Weighted Anderson clusters for a spin-(3/2, ½, ½, ½) Heisenberg branched chain with four sites and two pendant spins per cell

Each cell n ∈ ℤ has spins aₙ, bₙ, cₙ and dₙ of lengths 3/2, ½, ½ and ½ (ħ = 1), and

H = Σₙ [aₙ·bₙ + bₙ·cₙ + bₙ·bₙ₊₁ + cₙ·dₙ].

Bound the ground-state energy per cell, e, by sharing each coupling among its copies in a finite cluster, equally and then optimally.

Gaps and percentage ranges come from the printed, rounded bounds, and the ranges are rounded outwards (lower ends down, upper ends up).

If the translates of K add up to H, then e is at least K's lowest level. All bounds are verified and rounded outwards. On the consecutive sites b₁, c₁, d₁, a₂, b₂ (written b₁…b₂), equal shares give

K = a₂·b₂ + b₁·c₁ + b₁·b₂ + c₁·d₁.

The sectors of K begin at −2.143 for total spin ½ (4 multiplets), −2.441 for 3/2 (6), −1.048 for 5/2 (4) and 1.5 for 7/2 (1). So e ≥ −2.441.

On a₁…b₂, equal shares give

K = (1/2) (a₁·b₁ + a₂·b₂) + b₁·c₁ + b₁·b₂ + c₁·d₁.

The lowest sectors of K begin at −2.368 for total spin 0 (6 multiplets), −2.326 for 1 (14), −2.225 for 2 (15) and −1.795 for 3 (11). So e ≥ −2.368.

The lowest multiplet has ⟨a₁·b₁⟩ = −1.06 and ⟨a₂·b₂⟩ = −1.14. To first order, moving part of a positive coupling to a copy with a higher mean raises the level. Optimizing and rounding gives

K = a₁·b₁ + b₁·c₁ + b₁·b₂ + c₁·d₁.

The lowest sectors of K begin at −2.342 for total spin 0, −2.342 for 1, −2.342 for 2 and −2.342 for 3. The lowest is a root of 8λ³ + 20λ² − 6λ − 21. So e ≥ −2.342. These shares leave a₂ out altogether.

Matrix-product states of bond dimension χ give e ≤ −2.166 (χ = 2), −2.223 (χ = 4), −2.239 (χ = 8), −2.243 (χ = 16) and −2.245 (χ = 32 to 48). For 10 of the 18 clusters tried, picked by their results, the table has the lower bound with equal shares, that level's total spin, and the bound with optimized shares. A gap is the distance to −2.245 as a fraction of |e| ≈ 2.245.

cluster | spins | states | equal shares | total spin | gap | optimized | gap | time
b₁…b₂ | 5 | 64 | −2.441 | 3/2 | 8.7% | −2.441 | 8.7% | 0.01 s
a₁…b₂ | 6 | 256 | −2.368 | 0 | 5.5% | −2.342 | 4.3% | 0.03 s
b₁…d₂ | 7 | 256 | −2.366 | 3/2 | 5.4% | −2.339 | 4.2% | 0.03 s
a₁…d₂ | 8 | 1024 | −2.335 | 0 | 4.0% | −2.335 | 4.0% | 0.02 s
b₁…b₃ | 9 | 2048 | −2.356 | ½ | 4.9% | −2.286 | 1.8% | 0.2 s
c₁…c₃ | 9 | 2048 | −2.409 | ½ | 7.3% | −2.342 | 4.3% | 0.2 s
d₁…d₃ | 9 | 2048 | −2.335 | ½ | 4.0% | −2.335 | 4.0% | 0.02 s
a₁…a₃ | 9 | 4096 | −2.335 | 3/2 | 4.0% | −2.335 | 4.0% | 0.03 s
a₁…b₃ | 10 | 8192 | −2.298 | 1 | 2.4% | −2.274 | 1.3% | 0.4 s
a₁…c₃ | 11 | 16384 | −2.321 | 3/2 | 3.4% | −2.273 | 1.2% | 1 s

So −2.273 ≤ e ≤ −2.245. The lower bound comes from the row a₁…c₃, whose shares are listed below. The cluster c₁…c₃, which cuts b₁·c₁, b₁·b₂ on the left and b₃·b₄, c₃·d₃ on the right, leaves an optimized gap of 0.097, which is 2.4 times the 0.041 of b₁…b₃, which cuts a₁·b₁, b₀·b₁ on the left and b₃·c₃, b₃·b₄ on the right. On b₁…b₃ optimizing gains 0.070. With the rest kept equal, reweighting aₙ·bₙ alone recovers 40% of the unrounded gain; bₙ·cₙ alone, 27%; bₙ·bₙ₊₁ alone, 4%; cₙ·dₙ alone, 16% (separate gains need not add up).

On a₁…c₃, the rounded shares below, listed from left to right, prove e ≥ −2.273. At the optimum, some state of the lowest level gives all copies of a term one mean. The means are uncertified.

term | copies' means at equal shares | new shares | common mean at the optimum | trial state
aₙ·bₙ | −1.16, −1.10, −1.08 | 0.14, 0.78, 0.08 | −1.135 | −1.151
bₙ·cₙ | −0.15, −0.14, −0.36 | 0.18, 0.8, 0.02 | −0.195 | −0.190
bₙ·bₙ₊₁ | −0.27, −0.27 | 0.53, 0.47 | −0.248 | −0.210
cₙ·dₙ | −0.72, −0.72 | 0.2, 0.8 | −0.694 | −0.695

The classical energy is −1.5, so fluctuations deepen it by 49.6 to 51.6%. Linear spin-wave theory gives −2.1013, above [−2.273, −2.245].

With coupling J on cₙ·dₙ, the cluster a₁…b₂ has these rounded best shares. The upper bounds use χ ≤ 16.

J | equal-share bound | shares of aₙ·bₙ | e ≥ | e ≤
0.25 | −1.921 | 1, 0 | −1.863 | −1.766
0.5 | −2.052 | 1, 0 | −2.008 | −1.910
1.5 | −2.714 | 1, 0 | −2.697 | −2.598
2 | −3.071 | 1, 0 | −3.059 | −2.960